Choosing operators to bound an ionization energy: 6 electrons in 5 orbitals of 1,2,4,5-tetrazine

1,2,4,5-tetrazine (C₂H₂N₄, SMILES c1nncnn1, with its heavy atoms numbered from the left). Bond lengths in Å: N3–C4, C4–N5 1.32; N5–N6 1.30. We keep 6 electrons in 5 localized RHF/6-31G orbitals, and freeze the other 36. Filled in the mean field: 1 = σ(C4–N5), 2 = sp(N5), 3 = π(N3–C4–N5). Empty: 4 = π*(C4–N5–N6), 5 = σ*(C4–N5).

Let a_p and b_p remove an up and a down electron from orbital p, and E_pq = a_p†a_q + b_p†b_q. Then H = Σ h_pq E_pq + ½ Σ (pq|rs) (E_pq E_rs − δ_qr E_ps) is defined by these rounded integrals, with h_pq = h_qp and (pq|rs) = (qp|rs) = (rs|pq). Any others are set to zero. That can drop small repulsion integrals, apart from their mean field, which we add to h. With that and the rounding, this H is only a model of the active space. Energies are in millihartree.
h11 = −3803, h22 = −3092, h33 = −2498, h44 = −2413, h55 = −2439, h12 = −159, h13 = −64, h15 = 273, h23 = −48, h25 = 92, h34 = 255, h45 = 10
(11|11) = 811, (11|22) = 525, (11|33) = 457, (11|44) = 501, (11|55) = 715, (22|22) = 781, (22|33) = 350, (22|44) = 490, (22|55) = 517, (33|33) = 408, (33|44) = 376, (33|55) = 448, (44|44) = 480, (44|55) = 491, (55|55) = 687
(12|12) = 28, (13|13) = 40, (14|14) = 25, (15|15) = 167, (23|23) = 18, (24|24) = 45, (25|25) = 33, (34|34) = 81, (35|35) = 20, (45|45) = 30
(11|13) = 6, (11|15) = −54, (11|23) = 9, (11|25) = −43, (11|34) = −37, (22|12) = 36, (22|13) = 6, (22|15) = −134, (22|23) = 8, (22|25) = 13, (22|34) = −120, (22|45) = 5, (33|12) = −4, (33|13) = 9, (33|15) = 19, (33|23) = 4, (33|25) = −22, (33|34) = 20, (33|45) = 5, (44|12) = 7, (44|13) = 4, (44|15) = −65, (44|23) = 5, (44|25) = −7, (44|34) = −58, (44|45) = 4, (55|13) = 5, (55|15) = −32, (55|23) = 8, (55|25) = −33, (55|34) = −20
(12|15) = −21, (12|25) = −18, (12|34) = −13, (13|14) = −12, (13|23) = 8, (13|24) = −20, (13|35) = 7, (13|45) = 31, (14|23) = −12, (14|24) = 16, (14|35) = 17, (14|45) = −14, (15|25) = −14, (15|34) = 88, (23|24) = −26, (23|35) = −5, (23|45) = 7, (24|35) = 4, (24|45) = −16, (25|34) = −11

Let E₁ be the lowest energy of this finite-basis H for 6 electrons with total spin 0 (sector 1), and E₂ that for 5 electrons with total spin 1/2 (sector 2), in the same orbitals. To bound E₂ − E₁ we need both energies from both sides. ⟨H⟩ is linear in the moments γ_pq = ⟨E_pq⟩ and Γ(pq|rs) = ⟨E_pq E_rs⟩ − δ_qr γ_ps, the spin-free one- and two-electron reduced density matrices (RDMs). As H is real, we can take the state to be real, with γ_pq = γ_qp and Γ(pq|rs) = Γ(rs|pq) = Γ(qp|sr). Minimizing ⟨H⟩ over all values of the moments that meet a chosen set of necessary conditions is a semidefinite program, and gives a lower bound (the variational 2-RDM method, or bootstrap).

Our operators are the excitations E_pq, the triplet excitations M_pq = √6 b_p†a_q, the singlet pairs S_pq = b_q a_p + b_p a_q, the triplet pairs T_pq = √6 a_q a_p, the hole pairs S† and T†, and c_p = √2 a_p and c†. The square roots only clear fractions. Averaging a state over all directions of its spin leaves γ and Γ unchanged, so we always do so, for trial states too. Then γ and Γ determine the averages of our operators' products. Normal ordering gives
⟨E_pq†E_rs⟩ = δ_pr γ_qs + Γ(qp|rs)
⟨M_pq†M_rs⟩ = 3δ_pr γ_qs − Γ(qp|rs) − 2Γ(qs|rp)
⟨S_pq†S_rs⟩ = Γ(pr|qs) + Γ(ps|qr)
⟨T_pq†T_rs⟩ = Γ(pr|qs) − Γ(ps|qr)
For holes, add 2δ_pq w_rs + 2δ_rs w_pq − δ_ps w_rq − δ_rq w_ps to each Γ(pq|rs), where w = δ − γ.

The N-representability conditions that we impose are:
- Sum rules, two for the number of electrons and one for the total spin: in sector 1, Σ γ_pp = 6, Σ_r Γ(pq|rr) = 5γ_pq and Σ_r Γ(pr|rq) = −γ_pq, and in sector 2, Σ γ_pp = 5, Σ_r Γ(pq|rr) = 4γ_pq and Σ Γ(pq|qp) = −4.
- Box bounds: 0 ≤ γ_pp ≤ 2, 0 ≤ Γ(pp|qq) ≤ 4, and any other γ is within ±1 and Γ within ±2.
- ⟨A†A⟩ ≥ 0 for each single operator A above.
- The square O†O has ⟨O†O⟩ ≥ 0 for every real combination O of the operators in a chosen basis, so that their moment matrix ⟨A†B⟩ is positive semidefinite. It has a block for each type of operator, and the constant 1 counts as type E. Complete blocks give the P (S, T), Q (S†, T†) and G (E, M) conditions.

This H is small enough to diagonalize, so we do that first. To make a trial state for each sector, we take the main kets of its exact lowest state, and optimize and round their amplitudes. Each trial state, which we don't normalize, gives an upper bound. In its kets, pq creates the singlet pair a_p†b_q† + a_q†b_p†, pp creates a_p†b_p†, and a lone p creates a_p†.
ψ₁ = 200|11 22 33⟩ − 15|11 22 44⟩ − 12|22 33 55⟩ − 9|11 33 44⟩ − 6|15 22 34⟩ − 4|11 22 34⟩ − 3|11 33 55⟩ + 3|13 22 45⟩ − 2|11 22 55⟩ + 2|11 25 34⟩ − 2|12 33 55⟩ − 2|22 33 44⟩ + 2|22 44 55⟩
Its energy is U₁ ≈ −11662.770, and its correlation energy, counted from its first ket, is 33. The orbitals hold 1.99, 1.99, 1.98, 0.02 and 0.01 electrons, each rounded separately.

ψ₂ = 200|11 33 2⟩ − 74|11 22 3⟩ − 51|11 34 2⟩ − 41|22 33 1⟩ − 16|11 24 3⟩ − 16|11 44 2⟩ − 12|15 33 2⟩ − 11|33 55 2⟩ + 5|22 34 1⟩ + 5|22 55 3⟩ + 4|11 33 4⟩ + 4|11 44 3⟩ − 4|15 34 2⟩ + 4|22 44 1⟩ − 3|11 23 5⟩ + 3|11 33 5⟩ + 3|13 45 2⟩ + 3|15 22 4⟩ + 3|15 44 2⟩ + 3|34 55 2⟩ + 2|11 34 5⟩ − 2|11 55 2⟩ − 2|12 33 4⟩ + 2|22 34 5⟩ − 2|25 33 1⟩ − 2|33 44 2⟩ + 2|44 55 2⟩
Its energy is U₂ ≈ −11146.676, and its correlation energy, counted from the determinant of its most occupied natural orbitals, is 40. The orbitals hold 1.95, 1.14, 1.80, 0.10 and 0.02 electrons, each rounded separately. We also solve each sector with complete blocks beforehand, and use those bounds and the exact energies to decide when to stop.

Each sector's gap is its U minus its lower bound, a gain is a rise of that bound, and the window on E₂ − E₁ is the sum of the two gaps. We use one basis for both sectors. We start with the operators that come nearest to annihilating ψ₁:
Block E: all but the constant, E11, E22, E33, E41, E42, E43, E51, E52 and E53
Block M: all but M41, M42, M43, M51, M52 and M53
Block S: all but S11, S12, S13, S22, S23 and S33
Block S†: all but S44†, S45† and S55†
Block T: all but T12, T13 and T23
Block T†: all but T45†
Block c: c4, c5
Block c†: c1†, c2†, c3†
The bounds are then −12976 and −12560.

At each step we look for single operators or groups of up to three that would rule out either sector's minimizer, and shortlist them by cheap estimates that use the trial states. We try each candidate by solving both sectors again, and keep the one that narrows the window most per operator. Those that we show or work through are picked afterwards: the winner, the best for each sector alone, and a sample that favours the better ones. We give each with the lowest eigenvalue that its block would have at each sector's minimizer. It can gain only where that is negative. Choices are made before rounding, and ties or very near ties are broken arbitrarily. Gains, losses and computed bounds follow from the rounded gaps, so a very small gain or loss shows as zero. Moments, matrix entries, weights and other diagnostics are each rounded from unrounded values, so they can disagree in the last digits, or show as zero when small. Numbers are computed in floating point unless they are called proved. Proved bounds are rounded outwards, and their differences come from the printed numbers. By the minimizer we mean the optimal moments, taken near their analytic centre if they aren't unique.

The dual solution is a certificate: it writes ⟨H⟩ as the bound plus nonnegative terms, such as weighted squares. A term's slack is its value in ψ, so the slacks add up to the gap and show where the bound, or ψ, falls short. In a tight certificate, an operator's square can therefore have a large weight only if the operator nearly annihilates ψ. A certificate's split into squares isn't unique, so squares that we quote in different places can come from different splits.

Step 1. The gaps are 1313 and 1413. We try 21 candidates, and show 9.
Sector 2. Slack in each block or other part of the certificate, leaving out any that rounds to zero: box bounds 1295, single operators 2, E 6, M 73, S 1, S† 6, T 1, T† 29.
Sector 2. Terms with most slack, taking at most one from each block: 176(2 + Γ(15|34)) has 333; 167(2 + Γ(15|15)) has 316.
The minimizer in sector 2 has Γ(15|25) = 2 (−0.01 in ψ₂; coefficient −28 in ⟨H⟩, counting every term with this moment), Γ(15|15) = −2 (−0.11 in ψ₂; coefficient 167 in ⟨H⟩), γ11 = 1.92, γ55 = 0.09, Γ(15|51) = −0.01, Γ(15|52) = −0.01 and Γ(25|52) = −0.01. For O = E15 − E25 + E51,
⟨O†O⟩ = [γ55 + Γ(15|51)] + [γ55 + Γ(25|52)] + [γ11 + Γ(15|51)] − 2Γ(15|52) + 2Γ(15|15) − 2Γ(15|25) = 0.08 + 0.08 + 1.91 + 0.02 − 4.00 − 4.00 = −5.91, against 1.8 in ψ₂.
add | eigenvalue in sector 1 | in sector 2 | gain in sector 1 | in sector 2
E11, E43, E52 | −5.5 | −4.8 | 649 | 685
E33, E43, E52 | −5.2 | −4.7 | 649 | 714
E51 | −2.7 | −2.6 | 667 | 584
M41 | −8.2 | −8.5 | 386 | 362
M43 | −7.1 | −7.0 | 265 | 288
M51 | −8.2 | −8.1 | 478 | 466
M52 | −7.1 | −7.3 | 131 | 139
S13 | −3.2 | −3.3 | 137 | 173
S55† | −6.5 | −6.4 | 479 | 477
We keep E51, which moves an electron from σ(C4–N5) to σ*(C4–N5).

Step 2. The gaps are 646 and 829. We try 19 candidates, and show 8.
Sector 1. Terms with most slack: 81(2 + Γ(34|34)) has 150; 45(2 + Γ(24|24)) has 86.
The minimizer in sector 2 has Γ(25|25) = −2 (0.00 in ψ₂; coefficient 33 in ⟨H⟩), γ22 = 0.99, γ55 = 0.07 and Γ(25|52) = −0.02. For O = E25 + 0.8 E52,
⟨O†O⟩ = [γ55 + Γ(25|52)] + 0.64[γ22 + Γ(25|52)] + 1.6Γ(25|25) = 0.05 + 0.62 − 3.20 = −2.53, against 0.73 in ψ₂.
add | eigenvalue 1 | eigenvalue 2 | gain 1 | gain 2
E42 | −2.8 | −3.2 | 164 | 172
E43 | −2.2 | −2.2 | 236 | 263
E52 | −2.0 | −2.2 | 108 | 106
M42 | −6.8 | −7.5 | 173 | 177
S11, S22, S33 | −7.0 | −8.0 | 381 | 443
S13 | −2.1 | −2.8 | 89 | 121
S44† | −6.7 | −7.3 | 350 | 359
S55† | −4.0 | −4.1 | 108 | 108
We keep S44†, which puts a singlet pair into π*(C4–N5–N6). The new certificate in sector 2 has S44† in the square of S33† + 0.71 S44† − 0.69 S34† + 0.56 S22† + …, with weight 29, and its cross terms with S44† supply all of the coefficient 81 of Γ(34|34) in ⟨H⟩.

Step 3. The gaps are 296.1 and 470. We try 16 candidates, and show 8.
Sector 2. Slack by part: box bounds 234, E 120, M 27, S 1, S† 51, T 2, T† 35.
Sector 2. Terms with most slack: the square of E34 + 0.93 E15 + 0.74 E51 + 0.42 E55 + … with weight 118 has 112; 34(2 + Γ(14|35)) has 69; 33(2 + Γ(25|25)) has 66.
The minimizer in sector 2 has Γ(35|35) = −2 (−0.02 in ψ₂; coefficient 20 in ⟨H⟩), γ33 = 1.37, γ55 = 0.07, Γ(33|55) = 0.04 and Γ(35|53) = −0.03. For O = M35 − 0.7 M53,
⟨O†O⟩ = [3γ55 − 2Γ(33|55) − Γ(35|53)] + 0.49[3γ33 − 2Γ(33|55) − Γ(35|53)] + 4.2Γ(35|35) = 0.16 + 1.99 − 8.40 = −6.25, against 2.6 in ψ₂.
add | eigenvalue 1 | eigenvalue 2 | gain 1 | gain 2
E52 | −2.0 | −2.2 | 107.0 | 106
E53 | −2.7 | −2.9 | 121.2 | 121
M43 | −3.2 | −4.6 | 84.7 | 121
M51 | −2.4 | −2.6 | 64.0 | 68
M53 | −4.9 | −6.0 | 148.6 | 188
S22, S33 | −4.1 | −5.2 | 103.5 | 151
S55† | −4.0 | −4.0 | 108.2 | 111
T45† | −2.3 | −2.3 | 69.0 | 58
We keep M53, which moves an electron from π(N3–C4–N5) to σ*(C4–N5) and flips its spin.

Step 4. The gaps are 147.5 and 282.4. We try 18 candidates, and show 9.
Sector 2. Terms with most slack: the square of E15 + 0.66 E34 + 0.48 E51 + 0.33 E12 + … with weight 171 has 66; 33(2 + Γ(25|25)) has 66.
The minimizer in sector 2 has Γ(25|25) = −2 (0.00 in ψ₂; coefficient 33 in ⟨H⟩), γ22 = 1.23, γ55 = 0.07 and Γ(25|52) = −0.02. For O = E25 + 0.7 E52,
⟨O†O⟩ = [γ55 + Γ(25|52)] + 0.49[γ22 + Γ(25|52)] + 1.4Γ(25|25) = 0.05 + 0.59 − 2.80 = −2.16, against 0.56 in ψ₂.
add | eigenvalue 1 | eigenvalue 2 | gain 1 | gain 2
E33 | −0.0075 | −0.57 | 1.1 | 69.9
E43 | −0.68 | −1.0 | 54.6 | 93.1
E52 | −1.6 | −1.8 | 100.6 | 103.3
E53 | −1.3 | −1.8 | 34.6 | 61.0
M43 | −1.2 | −2.5 | 34.7 | 71.7
S11 | −0.071 | −0.069 | 4.2 | 1.9
S23 | −0.25 | −0.39 | 15.4 | 21.8
S55† | −2.5 | −2.6 | 69.4 | 73.1
T23 | −1.4 | −2.1 | 34.6 | 33.5
We keep E52, which moves an electron from sp(N5) to σ*(C4–N5).

Step 5. The gaps are 46.9 and 179.1. We try 27 candidates, and show 6.
The minimizer in sector 1 has Γ(25|25) = −0.164 (−0.03 in ψ₁; coefficient 33 in ⟨H⟩), Γ(55|55) = 0.000 (0.008 in ψ₁) and Γ(22|22) = 1.98. For O = S55 + 0.1 S22,
⟨O†O⟩ = 2Γ(55|55) + 0.02Γ(22|22) + 0.4Γ(25|25) = 0.000 + 0.040 − 0.066 = −0.026, against 0.045 in ψ₁.
add | eigenvalue 1 | eigenvalue 2 | gain 1 | gain 2
E33 | −0.0038 | −0.59 | 0.4 | 71.2
E43 | −0.13 | −0.48 | 17.7 | 54.7
M51 | −0.12 | −0.32 | 6.3 | 12.8
S22 | −0.029 | −0.043 | 1.0 | 0.8
S23 | −0.068 | −0.0039 | 0.8 | 0.0
S45† | −0.12 | −0.16 | 2.9 | 9.7
We keep E43, which moves an electron from π(N3–C4–N5) to π*(C4–N5–N6).

Step 6. The gaps are 29.15 and 124.4. We try 22 candidates, and show 10.
The minimizer in sector 2 has Γ(34|34) = −0.49 (−0.13 in ψ₂; coefficient 81 in ⟨H⟩), Γ(33|34) = −0.57 (−0.33 in ψ₂; coefficient 40 in ⟨H⟩), γ33 = 1.50 (1.80 in ψ₂), γ34 = −0.42, γ44 = 0.22, Γ(33|33) = 1.15 and Γ(34|43) = −0.01. For O = E34 + 0.4 E33 + 0.4 E43,
⟨O†O⟩ = [γ44 + Γ(34|43)] + 0.16[γ33 + Γ(33|33)] + 0.16[γ33 + Γ(34|43)] + 0.8[γ34 + Γ(33|34)] + 0.8Γ(34|34) + 0.32Γ(33|34) = 0.21 + 0.42 + 0.24 − 0.79 − 0.39 − 0.18 = −0.49, against 0.28 in ψ₂.
add | eigenvalue 1 | eigenvalue 2 | gain 1 | gain 2
1 | −0.00023 | −0.24 | 0.02 | 16.2
E11 | −0.00030 | −0.32 | 0.03 | 16.9
E33 | −0.00038 | −0.51 | 0.04 | 45.5
E53 | −0.15 | −0.076 | 8.32 | 2.2
M42 | −0.019 | −0.048 | 0.82 | 1.4
M43 | −0.28 | −0.67 | 11.53 | 15.0
M51 | −0.34 | −0.29 | 14.49 | 10.4
S45† | −0.18 | −0.032 | 11.28 | 1.5
S55† | −0.16 | −0.24 | 14.80 | 17.1
T13 | 0.0059 | −0.093 | 0.00 | 2.0
We keep E33, which counts the electrons in π(N3–C4–N5). To see why E34 and E33 go together, note that E34|11 34 2⟩ = E33|11 33 2⟩ and E34|11 24 3⟩ = −0.5 E33|11 33 2⟩. In ψ₂, |11 34 2⟩, |11 24 3⟩ and |11 33 2⟩ have amplitudes −51, −16 and 200, so they cancel in E34 + 0.21 E33. Its square averages to 0.042 in ψ₂, against 0.16 for E34 alone. The new certificate in sector 2 has E33 in the square of E15 + 0.82 E34 + 0.26 E12 + 0.21 E33 + …, with weight 161.

Step 7. The gaps are 29.11 and 78.9. We try 18 candidates, and show 9.
The minimizer in sector 2 has Γ(11|33) = 2.60 (3.51 in ψ₂) and Γ(14|35) = −0.68 (0.02 in ψ₂; coefficient 34 in ⟨H⟩). For A = S13† and B = S45†,
⟨A†A⟩ = 2 − γ11 − γ33 + Γ(11|33) + Γ(13|31) = 0.06
⟨A†B⟩ = Γ(14|35) + Γ(15|34) = −0.70, ⟨B†B⟩ = 2 − γ44 − γ55 + Γ(44|55) + Γ(45|54) = 1.87
So O = A + 0.3B has ⟨O†O⟩ = −0.19, against 0.12 in ψ₂.
add | eigenvalue 1 | eigenvalue 2 | gain 1 | gain 2
1 | −0.0051 | −0.17 | 1.46 | 40.4
E22 | −0.013 | −0.39 | 1.82 | 43.0
E41 | −0.15 | −0.24 | 7.37 | 10.9
M43, M51 | −0.58 | −0.88 | 19.68 | 18.1
M51 | −0.34 | −0.49 | 14.45 | 14.3
M52 | −0.068 | −0.14 | 2.54 | 4.5
S11, S22 | −0.17 | −0.19 | 13.05 | 7.8
S45† | −0.18 | −0.22 | 11.39 | 12.7
S55† | −0.16 | −0.23 | 14.84 | 18.2
We keep E22, which counts the electrons in sp(N5). Note that E22|11 33 2⟩ = 0.5 E33|11 33 2⟩. So this ket of ψ₂ is annihilated by E22 − 0.5 E33. Its square averages to 0.30 in ψ₂, against 1.4 for E22 alone. The new certificate in sector 2 has E22 in the square of E15 + 0.82 E34 + 0.39 E33 − 0.3 E22 + 0.21 E51 + …, with weight 166, and its cross terms with E22 supply −122 of the coefficient −268 of Γ(15|22) in ⟨H⟩.

Step 8. The gaps are 27.29 and 35.9. We try 21 candidates, and show 6.
Sector 1. Terms with most slack: the square of E15 + 0.22 E34 + 0.17 E51 + 0.12 E33 + … with weight 483 has 9; the square of M14 + 0.24 M24 + 0.2 M35 − 0.12 M53 + … with weight 141 has 5; the square of S22† + 0.96 S11† + 0.72 S33† + 0.57 S12† + … with weight 53 has 2.5.
The minimizer in sector 1 has Γ(15|15) = −0.32 (−0.12 in ψ₁; coefficient 167 in ⟨H⟩), Γ(11|11) = 1.946 (1.980 in ψ₁), γ11 = 1.972, γ55 = 0.03 and Γ(55|55) = 0.00. For O = S11† + 0.2 S55†,
⟨O†O⟩ = [4 − 4γ11 + 2Γ(11|11)] + 0.04[4 − 4γ55 + 2Γ(55|55)] + 0.8Γ(15|15) = 0.004 + 0.155 − 0.256 = −0.097, against 0.078 in ψ₁.
add | eigenvalue 1 | eigenvalue 2 | gain 1 | gain 2
E41, E42 | −0.15 | −0.15 | 9.14 | 7.5
E42 | −0.027 | −0.078 | 0.62 | 2.3
M51 | −0.30 | −0.27 | 13.47 | 9.9
S33 | −0.0072 | −0.066 | 0.37 | 1.0
S45† | −0.15 | −0.13 | 10.17 | 7.1
S55† | −0.15 | −0.15 | 14.33 | 11.1
We keep S55†, which puts a singlet pair into σ*(C4–N5). Note that S11†|22 33 55⟩ = S55†|11 22 33⟩. These kets have amplitudes −12 and 200 in ψ₁, so they cancel in S11† + 0.06 S55†. Its square averages to 0.00055 in ψ₁, against 0.015 for S11† alone. The new certificate in sector 1 has S55† in the square of S11† + 0.32 S22† + 0.16 S33† + 0.11 S55† + …, with weight 181, and its cross terms with S55† supply 77 of the coefficient 167 of Γ(15|15) in ⟨H⟩.

Step 9. The gaps are 12.96 and 24.81. We try 24 candidates, and show 9.
Sector 1. Terms with most slack: the square of M14 + 0.24 M24 − 0.1 M53 + 0.07 M35 + … with weight 164 has 3.8; the square of S11† + 0.58 S22† + 0.39 S12† + 0.29 S33† + … with weight 126 has 1.6; the square of E15 + 0.13 E12 − 0.12 E21 − 0.12 E22 + … with weight 315 has 1.6.
The minimizer in sector 2 has Γ(11|33) = 3.26 (3.51 in ψ₂) and Γ(14|35) = −0.35 (0.02 in ψ₂; coefficient 34 in ⟨H⟩). For A = S13† and B = S45†,
⟨A†A⟩ = 2 − γ11 − γ33 + Γ(11|33) + Γ(13|31) = 0.01
⟨A†B⟩ = Γ(14|35) + Γ(15|34) = −0.44, ⟨B†B⟩ = 2 − γ44 − γ55 + Γ(44|55) + Γ(45|54) = 1.90
So O = A + 0.2B has ⟨O†O⟩ = −0.090, against 0.046 in ψ₂.
add | eigenvalue 1 | eigenvalue 2 | gain 1 | gain 2
E11 | −0.0018 | −0.022 | 0.06 | 1.36
E41 | −0.065 | −0.067 | 2.70 | 2.35
E42 | −0.065 | −0.078 | 0.87 | 1.73
M43 | −0.17 | −0.26 | 4.17 | 5.65
M43, M51, M52 | −0.30 | −0.40 | 8.60 | 8.83
M51 | −0.12 | −0.13 | 3.95 | 3.29
M52 | −0.027 | −0.053 | 0.19 | 0.41
S45† | −0.13 | −0.11 | 8.47 | 6.33
T13, T23 | −0.017 | −0.012 | 0.13 | 0.14
We keep S45†, which puts a singlet pair into π*(C4–N5–N6) and σ*(C4–N5). Note that S13†|15 22 34⟩ = S45†|11 22 33⟩ and S13†|13 22 45⟩ = −2 S45†|11 22 33⟩. In ψ₁, |15 22 34⟩, |13 22 45⟩ and |11 22 33⟩ have amplitudes −6, 3 and 200, so they cancel in S13† + 0.06 S45†. Its square averages to 0.000084 in ψ₁, against 0.0073 for S13† alone. The new certificate in sector 1 has S45† in the square of S13† + 0.24 S23† + 0.08 S45† − 0.08 S24† + …, with weight 221, and its cross terms with S45† supply all of the coefficient 34 of Γ(14|35) in ⟨H⟩.

Step 10. The gaps are 4.49 and 18.48. We try 22 candidates, and show 8.
Sector 2. Slack by part: E 6.6, M 2.9, S 1.2, S† 6.9, T 0.6, T† 0.3.
Sector 2. Terms with most slack: the square of S22† + 0.72 S11† + 0.46 S12† + 0.26 S33† + … with weight 73 has 3.4; the square of E15 + 0.48 E34 + 0.26 E33 − 0.23 E25 + … with weight 329 has 3.2.
The minimizer in sector 1 has Γ(15|15) = −0.150 (−0.119 in ψ₁; coefficient 167 in ⟨H⟩), Γ(55|55) = 0.0064 (0.0083 in ψ₁), Γ(11|11) = 1.98, Γ(12|12) = 0.01, Γ(13|13) = 0.01, Γ(22|22) = 1.99, Γ(23|23) = 0.01, Γ(25|25) = −0.057, Γ(33|33) = 1.97 and Γ(35|35) = −0.05. For O = S55 + 0.1 S11 + 0.03 S22 + 0.02 S33,
⟨O†O⟩ = 2Γ(55|55) + 0.02Γ(11|11) + 0.0018Γ(22|22) + 0.0008Γ(33|33) + 0.4Γ(15|15) + 0.12Γ(25|25) + 0.08Γ(35|35) + 0.012Γ(12|12) + 0.008Γ(13|13) + 0.0024Γ(23|23) = 0.0576 (diagonal) − 0.0706 (cross terms) = −0.0130, against 0.0086 in ψ₁.
add | eigenvalue 1 | eigenvalue 2 | gain 1 | gain 2
1 | −0.00052 | −0.0052 | 0.20 | 1.75
E11 | −0.0033 | −0.016 | 0.20 | 1.75
E41 | −0.0017 | −0.0047 | 0.19 | 0.33
M43, M51 | −0.012 | −0.087 | 0.58 | 2.72
S11 | −0.012 | −0.030 | 0.39 | 1.26
S11, S22, S33 | −0.030 | −0.14 | 0.98 | 4.39
S22, S33 | −0.013 | −0.13 | 0.23 | 2.70
T13 | 0.0006 | −0.0075 | 0.00 | 0.12
We keep the constant.

Step 11. The gaps are 4.29 and 16.73. We try 21 candidates, and show 6.
Sector 2. The off-diagonal moments that lower the minimizer's energy most, relative to ψ₂, are Γ(22|34) = −0.26 (−0.31 in ψ₂; coefficient −240 in ⟨H⟩), Γ(15|15) = −0.16 (−0.11 in ψ₂; coefficient 167 in ⟨H⟩), Γ(15|22) = −0.035 (−0.064 in ψ₂; coefficient −268 in ⟨H⟩) and Γ(11|34) = −0.52 (−0.61 in ψ₂; coefficient −74 in ⟨H⟩).
The minimizer in sector 1 has Γ(45|45) = −0.0032 (0.004 in ψ₁; coefficient 30 in ⟨H⟩), Γ(15|15) = −0.149 (−0.119 in ψ₁; coefficient 167 in ⟨H⟩), Γ(35|35) = −0.047 (−0.020 in ψ₁; coefficient 20 in ⟨H⟩), Γ(11|11) = 1.98, Γ(13|13) = 0.01, Γ(14|14) = −0.020, Γ(33|33) = 1.97, Γ(34|34) = −0.177, Γ(44|44) = 0.022 and Γ(55|55) = 0.0088. For O = S55 + 0.6 S44 + 0.1 S11 + 0.1 S33,
⟨O†O⟩ = 2Γ(55|55) + 0.72Γ(44|44) + 0.02Γ(11|11) + 0.02Γ(33|33) + 2.4Γ(45|45) + 0.4Γ(15|15) + 0.4Γ(35|35) + 0.24Γ(14|14) + 0.24Γ(34|34) + 0.04Γ(13|13) = 0.112 (diagonal) − 0.133 (cross terms) = −0.021, against 0.020 in ψ₁.
add | eigenvalue 1 | eigenvalue 2 | gain 1 | gain 2
E41 | −0.0016 | −0.0048 | 0.18 | 0.36
E42 | −0.0035 | −0.023 | 0.27 | 1.27
M42 | −0.0025 | −0.024 | 0.05 | 0.30
M43, M51 | −0.016 | −0.054 | 0.83 | 2.74
S11, S33 | −0.019 | −0.054 | 0.51 | 1.48
S22, S33 | −0.013 | −0.11 | 0.25 | 2.10
We keep M43 and M51. Note that M15|33 55 2⟩ = −M51|11 33 2⟩. These kets have amplitudes −11 and 200 in ψ₂, so they cancel in M15 − 0.055 M51. Its square averages to 0.0025 in ψ₂, against 0.021 for M15 alone. The new certificate in sector 2 has M51 in the square of M15 + 0.27 M11 + 0.13 M13 − 0.08 M51 + …, with weight 117, and its cross terms with M51 supply 58 of the coefficient 167 of Γ(15|15) in ⟨H⟩.

Step 12. The gaps are 3.46 and 13.99. We try 24 candidates, and show 9.
The minimizer in sector 2 has Γ(13|45) = −0.041 (−0.030 in ψ₂; coefficient 62 in ⟨H⟩) and Γ(11|44) = 0.165 (0.184 in ψ₂). For A = T35, B = T14 and C = T13,
⟨A†A⟩ = Γ(33|55) − Γ(35|53) = 0.0417
⟨A†B⟩ = Γ(13|45) − Γ(15|43) = −0.0928, ⟨B†B⟩ = Γ(11|44) − Γ(14|41) = 0.2526
⟨A†C⟩ = Γ(13|35) − Γ(15|33) = 0.136, ⟨B†C⟩ = Γ(11|34) − Γ(13|41) = −0.800, ⟨C†C⟩ = Γ(11|33) − Γ(13|31) = 4.99
So O = A + 0.6B + 0.06C has ⟨O†O⟩ = −0.0020, against 0.020 in ψ₂.
add | eigenvalue 1 | eigenvalue 2 | gain 1 | gain 2
E42 | −0.0029 | −0.023 | 0.24 | 1.24
S11, S22 | −0.016 | −0.076 | 0.51 | 1.34
S11, S22, S23 | −0.016 | −0.12 | 0.51 | 1.67
S11, S22, S33 | −0.035 | −0.10 | 1.19 | 2.22
S13 | 0.0047 | −0.0052 | 0.00 | 0.10
S22 | 0.0018 | −0.064 | 0.00 | 0.98
S22, S23, S33 | −0.020 | −0.15 | 0.42 | 2.03
S23 | 0.0046 | −0.0032 | 0.00 | 0.11
T13 | 0.0027 | −0.0033 | 0.00 | 0.03
We keep E42, which moves an electron from sp(N5) to π*(C4–N5–N6).

Step 13. The gaps are 3.22 and 12.75. We try 21 candidates, and show 10.
Sector 2. Slack by part: E 5.6, M 2.7, S 0.4, S† 3.4, T 0.6, T† 0.1.
Sector 2. Terms with most slack: the square of S22† + 0.49 S11† + 0.35 S12† + 0.26 S33† + … with weight 70 has 2.1; the square of E15 + 0.42 E34 − 0.33 E22 + 0.45 + … with weight 304 has 1.8.
The minimizer in sector 1 has Γ(25|25) = −0.063 (−0.029 in ψ₁; coefficient 33 in ⟨H⟩), Γ(15|15) = −0.133 (−0.119 in ψ₁; coefficient 167 in ⟨H⟩), Γ(35|35) = −0.052 (−0.020 in ψ₁; coefficient 20 in ⟨H⟩), Γ(11|11) = 1.98, Γ(12|12) = 0.01, Γ(13|13) = 0.01, Γ(22|22) = 1.99, Γ(23|23) = 0.01, Γ(33|33) = 1.97 and Γ(55|55) = 0.0082. For O = S55 + 0.07 S11 + 0.03 S22 + 0.03 S33,
⟨O†O⟩ = 2Γ(55|55) + 0.0098Γ(11|11) + 0.0018Γ(22|22) + 0.0018Γ(33|33) + 0.28Γ(15|15) + 0.12Γ(25|25) + 0.12Γ(35|35) + 0.0084Γ(12|12) + 0.0084Γ(13|13) + 0.0036Γ(23|23) = 0.0429 (diagonal) − 0.0508 (cross terms) = −0.0079, against 0.0039 in ψ₁.
add | eigenvalue 1 | eigenvalue 2 | gain 1 | gain 2
E53 | −0.0027 | −0.012 | 0.24 | 0.84
M52 | −0.0050 | −0.0076 | 0.14 | 0.30
S11, S22, S33 | −0.035 | −0.091 | 1.29 | 2.18
S11, S33 | −0.025 | −0.036 | 0.78 | 0.77
S22 | 0.0003 | −0.047 | 0.00 | 0.81
S22, S23 | 0.0003 | −0.070 | 0.00 | 1.07
S22, S33 | −0.019 | −0.072 | 0.46 | 1.55
T12 | 0.0021 | −0.0020 | 0.00 | 0.03
T13 | 0.0021 | −0.0042 | 0.00 | 0.06
T23 | 0.0021 | −0.013 | 0.00 | 0.39
We keep S11, S22 and S33. The new certificate in sector 2 has S11 in the square of S55 + 0.68 S44 + 0.48 S25 + 0.09 S11 + …, with weight 25, and its cross terms with S11 supply 6.1 of the coefficient 25 of Γ(14|14) in ⟨H⟩.

Step 14. The gaps are 1.931 and 10.57. We try 17 candidates, and show 7.
The minimizer in sector 1 has γ44 = 0.027 (0.023 in ψ₁) and γ55 = 0.0169 (0.0149 in ψ₁). For A = T14†, B = T35† and C = T45†,
⟨A†A⟩ = 6 − 3γ11 − 3γ44 + Γ(11|44) − Γ(14|41) = 0.03278
⟨A†B⟩ = Γ(13|45) − Γ(15|43) = −0.03887, ⟨B†B⟩ = 6 − 3γ33 − 3γ55 + Γ(33|55) − Γ(35|53) = 0.0535
⟨A†C⟩ = 3γ15 + Γ(14|45) − Γ(15|44) = 0.054, ⟨B†C⟩ = −3γ34 + Γ(34|55) − Γ(35|54) = 0.159, ⟨C†C⟩ = 6 − 3γ44 − 3γ55 + Γ(44|55) − Γ(45|54) = 5.88
So O = A + 0.8B − 0.03C has ⟨O†O⟩ = −0.00075, against 0.0060 in ψ₁.
add | eigenvalue 1 | eigenvalue 2 | gain 1 | gain 2
E41 | −0.0020 | −0.0044 | 0.223 | 0.36
E53 | −0.00079 | −0.0086 | 0.078 | 0.76
M41, M42, M52 | −0.0038 | −0.019 | 0.092 | 0.48
S12, S13 | −0.0011 | −0.0068 | 0.036 | 0.18
S12, S13, S23 | −0.0012 | −0.026 | 0.036 | 0.49
S23 | −0.000016 | −0.021 | 0.000 | 0.22
T45† | −0.00087 | −0.000014 | 0.015 | 0.00
We keep E53, which moves an electron from π(N3–C4–N5) to σ*(C4–N5).

Step 15. The gaps are 1.853 and 9.81. We try 13 candidates, and show 9.
The minimizer in sector 2 has Γ(33|44) = 0.070 (0.084 in ψ₂) and Γ(23|34) = −0.143 (−0.116 in ψ₂; coefficient 0 in ⟨H⟩). For A = T34, B = T24 and C = T23,
⟨A†A⟩ = Γ(33|44) − Γ(34|43) = 0.009
⟨A†B⟩ = Γ(23|44) − Γ(24|43) = 0.002, ⟨B†B⟩ = Γ(22|44) − Γ(24|42) = 0.17
⟨A†C⟩ = Γ(23|34) − Γ(24|33) = −0.157, ⟨B†C⟩ = Γ(22|34) − Γ(23|42) = −0.53, ⟨C†C⟩ = Γ(22|33) − Γ(23|32) = 2.91
So O = A + 0.3B + 0.1C has ⟨O†O⟩ = −0.0086, against 0.010 in ψ₂.
add | eigenvalue 1 | eigenvalue 2 | gain 1 | gain 2
E41 | −0.0017 | −0.0035 | 0.185 | 0.24
M42 | −0.0014 | −0.014 | 0.017 | 0.23
M52 | −0.0023 | −0.0042 | 0.044 | 0.17
S12 | −0.00049 | −0.0040 | 0.023 | 0.03
S13 | −0.00024 | −0.0023 | 0.004 | 0.03
T12 | 0.0016 | −0.0010 | 0.000 | 0.02
T13 | 0.0017 | −0.00015 | 0.000 | 0.00
T23 | 0.0017 | −0.013 | 0.000 | 0.50
T45† | −0.00055 | −0.000010 | 0.008 | 0.00
We keep T23, which takes a triplet pair from sp(N5) and π(N3–C4–N5).

With 18 operators added, the gaps are 1.853 and 9.31. We stop here, because little is left to gain in this way. Complete blocks would leave 1.596 and 8.01. This is what each of the earlier choices is now worth:
operators | loss in sector 1 if removed | in sector 2
E51 | 16.61 | 16.02
S44† | 4.06 | 3.71
M53 | 0.004 | 0.09
E52 | 1.22 | 1.10
E43 | 28.00 | 30.5
E33 | 0.203 | 0.91
E22 | 0.158 | 3.62
S55† | 1.64 | 0.88
S45† | 0.097 | 0.04
1 | 0.133 | 1.70
M43, M51 | 1.29 | 2.28
E42 | 0.337 | 1.33
S11, S22, S33 | 1.127 | 2.23
E53 | 0.078 | 0.73

The sum-of-squares certificate for the conditions that we chose, rounded to rational numbers and verified in exact arithmetic, proves E₁ ≥ −11664.623. These are some of its main squares:
weight | operator | slack
584 | E15 + 0.24 E34 + 0.17 E33 − 0.31 + … | 0.43
140 | E34 − 0.19 E22 − 0.18 E44 + 0.53 + … | 0.10
110 | M55 + 0.83 M11 + 0.69 M33 + 0.69 M44 + … | 0.24
51 | M15 + 0.81 M34 + 0.16 M44 − 0.09 M33 + … | 0.13
Since E15 puts an electron into the nearly full σ(C4–N5), it nearly annihilates ψ₁, and its square averages to only 0.018 there.

The sum-of-squares certificate for the conditions that we chose, rounded to rational numbers and verified in exact arithmetic, proves E₂ ≥ −11155.99. These are some of its main squares:
weight | operator | slack
570 | E15 − 0.36 E22 − 0.24 E44 + 0.79 + … | 1.0
187 | E22 + 0.92 E44 + 0.79 E33 − 2.74 + … | 0.4
121 | E34 + 0.56 E33 + 0.13 E44 − 0.68 + … | 0.3
113 | M15 + 0.41 M11 + 0.25 M55 + 0.16 M34 + … | 0.8
Since E15 takes an electron from the nearly empty σ*(C4–N5), it nearly annihilates ψ₂, and its square averages to only 0.022 there.

With the trial states, we have proved −11664.63 ≤ E₁ ≤ −11662.76 and −11155.99 ≤ E₂ ≤ −11146.67, and so 506.77 ≤ E₂ − E₁ ≤ 517.96. In particular, sector 1 is the lower. This holds for this rounded H, and is not a bound for the real molecule. Our earlier diagonalization gave E₂ − E₁ ≈ 515.57.